The anatomy of a DQG certificate for triplet VP, (8e, 9o)

The bond length is set to 2.07 Å. H is the Coulomb Hamiltonian of 8 electrons in the 9 natural orbitals of a ³A₂ CASSCF/cc-pVDZ solution, with 15 inner orbitals (9 a₁, 3 b₁, 3 b₂) kept full. This finite model is defined by its integrals in double precision, and its lower bounds say nothing about the continuum.

Orbitals (C2v labels; main atomic weights; outer means beyond the valence shells):
1 (a₁): σ; P 3p 68%, V 3d 22%
2 (b₁), 3 (b₂): π; P 3p 58%, V 3d 40%
4 (a₂): V 3dδ
5 (a₁): σ on V; V 4s 60%, V 3d 37%
6 (b₁), 7 (b₂): π*; V 3d 58%, P 3p 40%
8 (a₁): σ*; V 3d 37%, P 3p 31%, V 4s 26%
9 (a₁): outer σ

The determinant Φ with occupations |222110000⟩ and unpaired spins up lies at −1283.4369 hartree. E is H's lowest triplet eigenvalue, in millihartree (mEh) from there, and −E will be called the correlation energy. Which spin and symmetry blocks of the D, Q and G conditions carry the lower bound, and which squares hold its slack?

Energy bounds are rounded outwards (lower ones down, upper ones up). The gaps and percentages that follow come from the printed numbers, except the channels' shares in Φ and Ψ, which are rounded to add up to 100%.

⟨H⟩ is linear in the one- and two-electron density matrices (the moments), so its minimum under conditions that every state obeys is a lower bound, here certified in interval arithmetic. The minimizing moments are called the optimum. With annihilators a, occupations n = a†a and their total N, ⟨B†B⟩ ≥ 0 for any linear combination B of monomials aa (D), a†a† (Q) or a†a (G). For aaa (T1) or a†aa (T2), the three-electron terms cancel in ⟨B†B + BB†⟩ ≥ 0. T2′ is ⟨B†B + CC†⟩ ≥ 0, where C is of type a†aa and B adds single annihilators to it. The moments are averaged over the triplet (Φ's and Ψ's below, too), and obey the sum rules ⟨S²⟩ = 2 and ⟨X(N − 8)⟩ = 0 for X = 1 or a†a. So the 8 electrons form 9 singlet and 19 triplet pairs, and the 10 holes 14 and 31. The singlet operators are P(p,q) = (a_p↑a_q↓ + a_q↑a_p↓)/√2, P(p,p) = a_p↑a_p↓ and C(p,q) = (a†_p↑a_q↑ + a†_p↓a_q↓)/√2, and the triplets are represented by R(p,q) = a_p↑a_q↑ and M(p,q) = a†_p↑a_q↓. Each condition thus splits into a singlet and a triplet channel, which are matrices with a row for each operator.

Full CI (1,904 ³A₂ functions) gives a state Ψ with the leading weights |222110000⟩ 0.697, |212111000⟩ 0.036, |221110100⟩ 0.036, |202112000⟩ 0.033, |220110200⟩ 0.033, |211111100⟩ 0.032 and occupations 1.869, 1.785, 1.785, 1.000, 0.989, 0.214, 0.214, 0.135, 0.007. Ψ proves E ≤ −221.43 and is numerically exact, so a lower bound's gap to that is its own slack. DQG gives E ≥ −254.0 in 0.3 s, a gap of 32.57 mEh, or 15% of the correlation energy.

The multipliers found write H − L = Σ w B†B, with L the bound and w ≥ 0 in mEh, up to the sum rules and the spin average. So in Φ the squares add up to −L = 254 mEh. These are the largest, with the leading terms of each normalized B (all such details are uncertified).
block | terms of B that annihilate Φ | its other terms | w | ⟨B†B⟩ in Φ | product
G singlet A₁ | 0.40 C(2,6) − 0.40 C(3,7) + 0.38 C(1,8) + … | 0.34 C(4,4) + 0.24 C(6,2) − 0.24 C(7,3) + 0.17 C(8,1) + 0.12 C(8,5) + … | 1227 | 0.16 | 196
That is 77% of the sum.

In Ψ they add up to the gap, and the bound would be exact if every B annihilated Ψ. These are the largest there.
block | terms of B that annihilate Φ | its other terms | w | ⟨B†B⟩ in Ψ | product
G singlet A₁ | 0.40 C(2,6) − 0.40 C(3,7) + 0.38 C(1,8) + … | 0.34 C(4,4) + 0.24 C(6,2) − 0.24 C(7,3) + 0.17 C(8,1) + 0.12 C(8,5) + … | 1227 | 0.0061 | 7.48
G singlet A₂ | 0.53 C(4,8) + 0.34 C(4,5) + 0.32 C(4,9) + … | 0.16 C(4,1) + 0.10 C(8,4) + 0.05 C(6,3) − 0.05 C(7,2) + … | 103 | 0.015 | 1.55
G triplet A₁ | 0.64 M(9,9) − 0.53 M(1,9) − 0.33 M(1,8) + … | 0.07 M(5,5) + 0.06 M(4,4) + 0.05 M(8,1) + 0.05 M(6,2) − 0.05 M(7,3) + … | 323 | 0.0042 | 1.36
G triplet A₁ | 0.70 M(1,9) + 0.29 M(5,9) + 0.26 M(9,9) + … | 0.10 M(4,4) + 0.08 M(6,2) − 0.08 M(7,3) + 0.05 M(8,1) − 0.04 M(9,1) + … | 193 | 0.0056 | 1.08
That is 35% of the sum.

Each channel's share of those two sums, over all its squares before rounding, and the bound without it:
channel | rows | in Φ | in Ψ | E ≥ without it | factor on the gap
D singlet | 45 | 8% | 14% | −266.3 | ×1.38
D triplet | 36 | < 1% | 7% | −254.9 | ×1.03
Q singlet | 45 | 2% | 3% | −255.8 | ×1.06
Q triplet | 36 | < 1% | < 1% | −254.0 | ×1.00
G singlet | 81 | 84% | 56% | −2396 | ×66.8
G triplet | 81 | 6% | 20% | −264.9 | ×1.33

Without the G singlet, the optimum violates G, for example on orbitals 2, 3 [π] and 6, 7 [π*]. Take B₁ = a†₆↓a₂↓, B₂ = a†₂↑a₆↑ and B₃ = a†₃↓a₇↓.
rounded mean of | Ψ | optimum
B₁†B₁ = n₂↓(1−n₆↓) = n₂↓ − n₂↓n₆↓ | 0.873 | 0.418
B₂†B₂ = (1−n₂↑)n₆↑ = n₆↑ − n₂↑n₆↑ | 0.087 | 0.302
B₃†B₃ = (1−n₃↓)n₇↓ = n₇↓ − n₃↓n₇↓ | 0.087 | 0.302
B₁†B₂ = a†₂↓a₆↓a†₂↑a₆↑ = a†₂↑a†₂↓a₆↓a₆↑ | −0.189 | −0.355
B₁†B₃ = a†₂↓a₆↓a†₃↓a₇↓ = a†₂↓a†₃↓a₇↓a₆↓ | 0.045 | 0.227
B₂†B₃ = a†₆↑a₂↑a†₃↓a₇↓ = −a†₃↓a†₆↑a₇↓a₂↑ | −0.023 | 0.166
For B = B₁ + B₂ − B₃, the last column gives ⟨B†B⟩ = 0.418 + 0.302 + 0.302 − 2×0.355 − 2×0.227 − 2×0.166 = −0.474, against 0.625 in Ψ.

Without the D singlet, the optimum violates D, for example on orbitals 4 [V 3dδ] and 7 [π*]. Take B₁ = a₇↓a₇↑ and B₂ = a₄↓a₄↑.
rounded mean of | Ψ | optimum
B₁†B₁ = n₇↑n₇↓ | 0.051 | 0.058
B₂†B₂ = n₄↑n₄↓ | 0.000 | −0.004
B₁†B₂ = a†₇↑a†₇↓a₄↓a₄↑ | 0.000 | −0.072
The last column's −0.004 for B₂ is already impossible, and the cross term makes it worse. For B = B₁ + B₂, ⟨B†B⟩ = 0.058 − 0.004 − 2×0.072 = −0.090, against 0.051 in Ψ.

Without the G triplet, the optimum violates G, for example on orbitals 1 [σ] and 8 [σ*]. Take B₁ = a†₈↑a₈↓ and B₂ = a†₁↑a₁↓.
rounded mean of | Ψ | optimum
B₁†B₁ = (1−n₈↑)n₈↓ = n₈↓ − n₈↑n₈↓ | 0.047 | 0.024
B₂†B₂ = (1−n₁↑)n₁↓ = n₁↓ − n₁↑n₁↓ | 0.045 | 0.014
B₁†B₂ = a†₈↓a₈↑a†₁↑a₁↓ = a†₁↑a†₈↓a₈↑a₁↓ | −0.016 | −0.029
In the last column the cross term's size exceeds the Cauchy–Schwarz limit √(0.024×0.014) = 0.018. For B = B₁ + B₂, ⟨B†B⟩ = 0.024 + 0.014 − 2×0.029 = −0.020, against 0.060 in Ψ.

Without the Q singlet, the optimum violates Q, for example on orbitals 1 [σ], 2 [π] and 6 [π*]. Take B₁ = a†₆↑a†₆↓, B₂ = a†₂↑a†₂↓ and B₃ = a†₁↑a†₁↓.
rounded mean of | Ψ | optimum
B₁†B₁ = (1−n₆↑)(1−n₆↓) = 1 − n₆↑ − n₆↓ + n₆↑n₆↓ | 0.837 | 0.848
B₂†B₂ = (1−n₂↑)(1−n₂↓) = 1 − n₂↑ − n₂↓ + n₂↑n₂↓ | 0.052 | 0.072
B₃†B₃ = (1−n₁↑)(1−n₁↓) = 1 − n₁↑ − n₁↓ + n₁↑n₁↓ | 0.020 | 0.046
B₁†B₂ = a₆↓a₆↑a†₂↑a†₂↓ = a†₂↑a†₂↓a₆↓a₆↑ | −0.189 | −0.242
B₁†B₃ = a₆↓a₆↑a†₁↑a†₁↓ = a†₁↑a†₁↓a₆↓a₆↑ | −0.012 | −0.057
B₂†B₃ = a₂↓a₂↑a†₁↑a†₁↓ = a†₁↑a†₁↓a₂↓a₂↑ | 0.005 | −0.019
For B = B₁ + 3B₂ + 2B₃, the last column gives ⟨B†B⟩ = 0.848 + 9×0.072 + 4×0.046 − 6×0.242 − 4×0.057 − 12×0.019 = −0.228, against 0.263 in Ψ.

Dropping a single symmetry block of G gives these lower bounds, and factors on the gap.
symmetry | rows | singlet | triplet
A₁ | 25 | −2391 (×66.6) | −264.8 (×1.33)
A₂ | 16 | −267.8 (×1.42) | −254.2 (×1.01)
B₁ | 20 | −258.9 (×1.15) | −254.2 (×1.01)
B₂ | 20 | −258.9 (×1.15) | −254.2 (×1.01)

Adding three-index channels to DQG, one at a time:
added | rows | E ≥ | gap closed | seconds
T1 doublet | 240 | −242.4 | 36% | 0.7
T1 quartet | 84 | −253.1 | 2.8% | 0.3
T2′ doublet | 738 | −228.93 | 77% | 2.7
T2′ quartet | 324 | −247.0 | 21% | 0.5
all four | 1386 | −228.92 | 77% | 5.2